Is there a complete gap above band 4 of a tetragonal lattice with space group P4/nmm?

An atom in the infinite continuum has H = −∇² + V with

V = −0.8 cos z + 0.4 (sin x sin z + sin y sin z).

The coordinates are the phases bᵢ·r of the cell's reciprocal basis, so ∇² = ∂x² + ∂y² + 0.75∂z², with energies in units of ħ²b₁²/2m. Reciprocal vectors G = (h, j, l) have integer entries, and |G|² = h² + j² + 0.75l². Bound Δ = min E₅(k) − max E₄(k), over the whole Brillouin zone of the primitive cell.

Bounds are rounded outwards (lower ones down, upper ones up), and squared distances are rounded up. Percentages and bounds on Δ come from the printed numbers, unless marked “before rounding” or “by slope”.

Term by term V ≥ −(0.8×1 + 0.4×2) = −1.6, and subdividing the cell proves V ≥ v = −1.14.

Symmetry and time reversal leave 1/16 of the zone, a polyhedron with corners Γ = (0, 0, 0), Z = (0, 0, 1/2), X = (1/2, 0, 0), R = (1/2, 0, 1/2), M = (1/2, 1/2, 0) and A = (1/2, 1/2, 1/2), where |k|² ≤ 11/16. Plane waves up to a cutoff give upper bounds. On the rest H(k) ≥ d(G) = (|G| − |k|max)² − 1.14. If every d exceeds 1.2, subtracting Σ V|G⟩⟨G|V/(d − 1.2) over them (Schur) gives a lower matrix, whose levels below 1.2 are lower bounds at every k. Where a coarse search puts the edges, the two matrices give:

G² up to | waves | least d | E₄ at (1/4, 0, 1/2) | E₅ at Γ
3 | 29 | (√4 − 0.829)² − 1.14 ≈ 0.2 | ≤ 0.793, no lower bound | ≤ 0.697, no lower bound
5.75 | 81 | (√6.75 − 0.829)² − 1.14 ≈ 2.0 | [0.7399, 0.7490] | [0.6774, 0.6818]
9.75 | 147 | (√10 − 0.829)² − 1.14 ≈ 4.3 | [0.74700, 0.74714] | [0.681118, 0.681147]

With 147 waves, the symmetry points and corners show that Δ ≤ 0.682 − 0.733 = −0.051:

k | levels for V = 0 | lower bands, roughly | E₄ | E₅
Γ | 0, 3/4 (×2), 1 (×4) | −0.35, 0.40, 0.67 | [0.665, 0.666] | [0.681, 0.682]
Z | 3/16 (×2), 19/16 (×8) | −0.33, 0.30, 0.69 | [0.685, 0.686] | [0.701, 0.702]
X | 1/4 (×2), 1 (×4) | −0.10, −0.10, 0.73 | [0.733, 0.734] | [0.909, 0.911]
R | 7/16 (×4), 23/16 (×8) | −0.08, −0.08, 0.61 | [0.614, 0.615] | [0.929, 0.930]
M | 1/2 (×4), 5/4 (×8) | 0.11, 0.11, 0.17 | [0.174, 0.175] | [1.131, 1.132]
A | 11/16 (×8) | 0.13, 0.13, 0.20 | [0.194, 0.196] | [0.927, 0.928]

In between, use that H(k) − |k|² is affine in k. Cut the domain into eight cells and freeze the four lowest states of each centre. Their top Ritz value is at least E₄ and convex in k, so the corners prove E₄ ≤ 0.995:

corners (worst 6 cells) | top Ritz value there
(1/4, 0, 1/4), X, (1/2, 0, 1/4), (1/4, 1/4, 1/4) | 0.768, 0.995, 0.944, 0.717
Γ, X, (1/4, 1/4, 0), (1/4, 1/4, 1/4) | 0.759, 0.987, 0.808, 0.758
Γ, X, (1/4, 0, 1/4), (1/4, 1/4, 1/4) | 0.749, 0.975, 0.770, 0.758
Γ, Z, R, A | 0.882, 0.744, 0.974, 0.968
(1/4, 0, 1/4), (1/2, 0, 1/4), R, (1/4, 1/4, 1/4) | 0.775, 0.944, 0.973, 0.689
(1/4, 1/4, 1/4), X, R, A | 0.764, 0.897, 0.833, 0.308

For E₅, cut the domain afresh, and in each cell add to the lower matrix a large multiple of the projector on the centre's four lowest states. That has rank four, so the least eigenvalue μ is still at most E₅. For any point c, μ − |k − c|² is concave in k, so its least value at the corners bounds the whole cell. With rounded entries this gives E₅ ≥ 0.510:

corners (worst 6 cells) | μ there | c | squared distance to c | least difference
Γ, Z, R, (1/4, 1/4, 1/4) | 0.668, 0.691, 0.584, 0.742 | (0.3, 0, 0.3) | 0.158, 0.120, 0.070, 0.067 | 0.510
Γ, X, M, (1/4, 1/4, 1/4) | 0.558, 0.820, 1.055, 0.645 | (0.06, 0.06, 0.06) | 0.010, 0.200, 0.390, 0.100 | 0.545
(1/4, 0, 1/4), X, R, (1/4, 1/4, 1/4) | 0.785, 0.718, 0.577, 0.740 | (0.5, 0, 0.44) | 0.090, 0.146, 0.003, 0.153 | 0.572
(1/4, 1/4, 1/4), Z, R, (1/4, 1/4, 1/2) | 0.737, 0.692, 0.608, 0.740 | (0.33, 0, 0.5) | 0.116, 0.109, 0.029, 0.069 | 0.579
(1/4, 1/4, 1/4), (1/4, 1/4, 1/2), R, A | 0.633, 0.587, 0.722, 0.882 | (1/4, 1/4, 1/2) | 0.047, 0, 0.125, 0.125 | 0.586
Γ, X, (1/4, 0, 1/4), (1/4, 1/4, 1/4) | 0.664, 0.727, 0.793, 0.740 | (0.19, 0, 0) | 0.037, 0.097, 0.051, 0.113 | 0.627

Conversely, E₄ ≥ 0.8279 at about (0.407, 0, 0.015) and E₅ ≤ 0.6324 at about (0.297, 0.289, 0.500), both found by the bisection below, so Δ ≤ −0.1955. The slack is the distance to that, as a share of its size. Now bisect the worst cell repeatedly, each half keeping its parent's bound if that is better. Here the corner values and distances aren't rounded. For comparison, the last column uses only that √(E + 1.14) has slope at most 1 in k, with at least as many cells.

cells | max E₄ ≤ | min E₅ ≥ | Δ ≥ | slack | time | Δ ≥, by slope
3 + 3 | 1.586 | 0.151 | −1.435 | 634% | 67 ms | −2.443
8 + 8 | 0.995 | 0.513 | −0.482 | 147% | 0.3 s | −1.846
40 + 40 | 0.889 | 0.587 | −0.302 | 54% | 1.4 s | −1.052
200 + 200 | 0.834 | 0.622 | −0.212 | 8.4% | 7.3 s | −0.564
800 + 800 | 0.8289 | 0.6305 | −0.1984 | 1.5% | 27 s | −0.354

So −0.1984 ≤ Δ ≤ −0.1955, and the bands overlap. Before rounding, the cutoff's uncertainty in the two levels behind the upper bound makes up 12% of this interval. Discarding the cells whose bounds rule them out puts the minimum within 0.13 of (0.297, 0.289, 0.5), up to symmetry. The symmetry points and corners alone overestimate Δ by at least 0.681 − 0.734 + 0.1955 = 0.1425.

The same proof at other depths gives:

V scaled by | max E₄ | min E₅ | Δ
0.5 | [0.991, 1.018] | [0.672, 0.679] | [−0.346, −0.312]
1 | [0.8279, 0.8289] | [0.6305, 0.6324] | [−0.1984, −0.1955]
1.5 | [0.534, 0.608] | [0.401, 0.409] | [−0.207, −0.125]
2 | [0.254, 0.287] | [0.099, 0.111] | [−0.188, −0.143]